O(4) quantum rotors on the simple orthorhombic lattice

Each site of the infinite simple orthorhombic lattice has a unit vector n with 4 components, whose squared angular momentum L² has levels l(l + 2). A site has 2 a-axis bonds, 2 b-axis bonds and 2 c-axis bonds.
H = ½ Σ L_i² − 4 Σ_a-axis n_i·n_j − 2 Σ_b-axis n_i·n_j − 12 Σ_c-axis n_i·n_j.
Bound the ground-state energy per site, e.

Bounds are rounded outwards (lower ones down, upper ones up). Gaps come from the printed bounds.

Write the coupling as −18n·γn, where the matrix γ has 1/9 on a-axis bonds, 1/18 on b-axis bonds and 1/3 on c-axis bonds. Then −1 ≤ γ ≤ 1, and dropping L² gives e ≥ −18. Next give each bond the share |γ_ij| of its ends' kinetic energy. Its ground state is rotation invariant, and there it is |γ_ij| times the pendulum L² − 36 cos θ, with cos θ = n_i·n_j, which is tridiagonal on the zonal harmonics C_l, since cos θ C_l = ((l + 2)C_(l+1) + l C_(l−1))/(2l + 2). Its off-diagonal entries are negative, so putting any positive numbers in place of the C_l bounds it by the least ratio of a row's value to its C_l. Successive ratios C_l/C_(l−1) = 0.683, 0.534, 0.422, 0.338, 0.274, 0.228, 0.234, 1, 1, … give at least −24.61. The shares add up to ½ per site, so e ≥ −12.305.

Completing a square gives L_i² ≥ div F_i − F_i² for any tangent field F_i. For a matrix B = b(γ), let F_i be the part of (Bn)_i tangent to the sphere, and s = n_i·(Bn)_i. Then L_i² ≥ 3(B_ii − s) + s² − (Bn)_i², and s² − 3s ≥ −9/4. What is left of H is a quadratic form in unit vectors, which its extreme eigenvalue bounds, so
e ≥ (3/2) tr b − 9/8 − ½ max(b² + 36γ),
with the trace taken per site and the maximum over −1 ≤ γ ≤ 1. Closed walks, with steps u = 1/9, v = 1/18 and w = 1/3, give tr γ² = 2u² + 2v² + 2w² = 41/162 and tr γ⁴ = 6u⁴ + 24u²v² + 24u²w² + 6v⁴ + 24v²w² + 6w⁴ = 683/5832, while tr γ = tr γ³ = 0.
b = 4.66 − 3.86γ has tr b = 4.66 and b² + 36γ = 21.7156 + 0.0248γ + 14.8996γ² ≤ 36.64, so e ≥ −12.455.
b = 5.92 − 3.66γ − 1.9γ² has tr b ≈ 5.43914 and b² + 36γ = 35.0464 − 7.3344γ − 9.1004γ² + 13.908γ³ + 3.61γ⁴ ≤ 36.13, so e ≥ −11.032.
b = 6 − 3γ − 1.65γ² − 1.13γ³ has tr b ≈ 5.58241 and b² + 36γ = 36 − 10.8γ² − 3.66γ³ + 9.5025γ⁴ + 3.729γ⁵ + 1.2769γ⁶ ≤ 36.049, so e ≥ −10.776.
The spherical model's b = √(36 − 36γ) has tr b ≥ 5.7651 by Gauss quadrature, so e ≥ −10.478, which is the spin-wave energy less 9/8.

From above, independent rotors with |ψ|² = exp(κ cos θ) have ⟨cos θ⟩ = m(κ) = I₂(κ)/I₁(κ) and energy (3/8)κm − 18m². At κ = 11, m = 0.86706 and e ≤ −9.955. If |ψ|² is the distribution of the directions of correlated Gaussian vectors, the bound is only −8.597.

The table collects the lower bounds, by the degree of b. Gaps to −9.955 are relative to the best trial state's zero-point energy, −9.955 + 18 = 8.045.
method | e ≥ | gap | seconds
single bonds | −12.305 | 29% | –
degree 1 | −12.455 | 31% | 0.003
degree 2 | −11.032 | 13% | 0.007
degree 3 | −10.776 | 10% | 0.009
degree 5 | −10.550 | 7.4% | 0.01
degree 8 | −10.494 | 6.7% | 0.05
square root | −10.478 | 6.5% | 0.1
So −10.478 ≤ e ≤ −9.955. Second-order perturbation theory gives −(16 + 4 + 144)/12 ≈ −13.667, below the proved floor. Spin waves give −18 + 3/2 × 5.765 ≈ −9.35, above a trial state.
The structure factor S(k) averages to n² = 1 over the zone. For k ≠ 0, reflection positivity caps each component's susceptibility at 1/ε, with ε = 36(1 − γ(k)), and its double commutator with H is 3/4. So S(k) ≤ ½√(12/ε), whose average is at most ½√12 × 0.198. The rest, at least 0.65, must sit at k = 0, which proves long-range order.

With N components, the coupling scaled as N(N − 1), and the better lower bound's gap relative to the size of the upper bound:
N | factor | e ≥ (bonds) | e ≥ (square root) | e ≤ | state | gap
2 | 1/6 | −2.169 | −1.949 | −1.835 | product | 6.2%
3 | 1/2 | −6.261 | −5.424 | −5.140 | product | 5.5%
5 | 5/3 | −20.31 | −17.12 | −16.28 | product | 5.2%
9 | 6 | −71.89 | −59.52 | −56.77 | product | 4.8%
16 | 20 | −237.58 | −194.76 | −186.15 | Gaussian | 4.6%
32 | 248/3 | −976.20 | −795.66 | −778.08 | Gaussian | 2.3%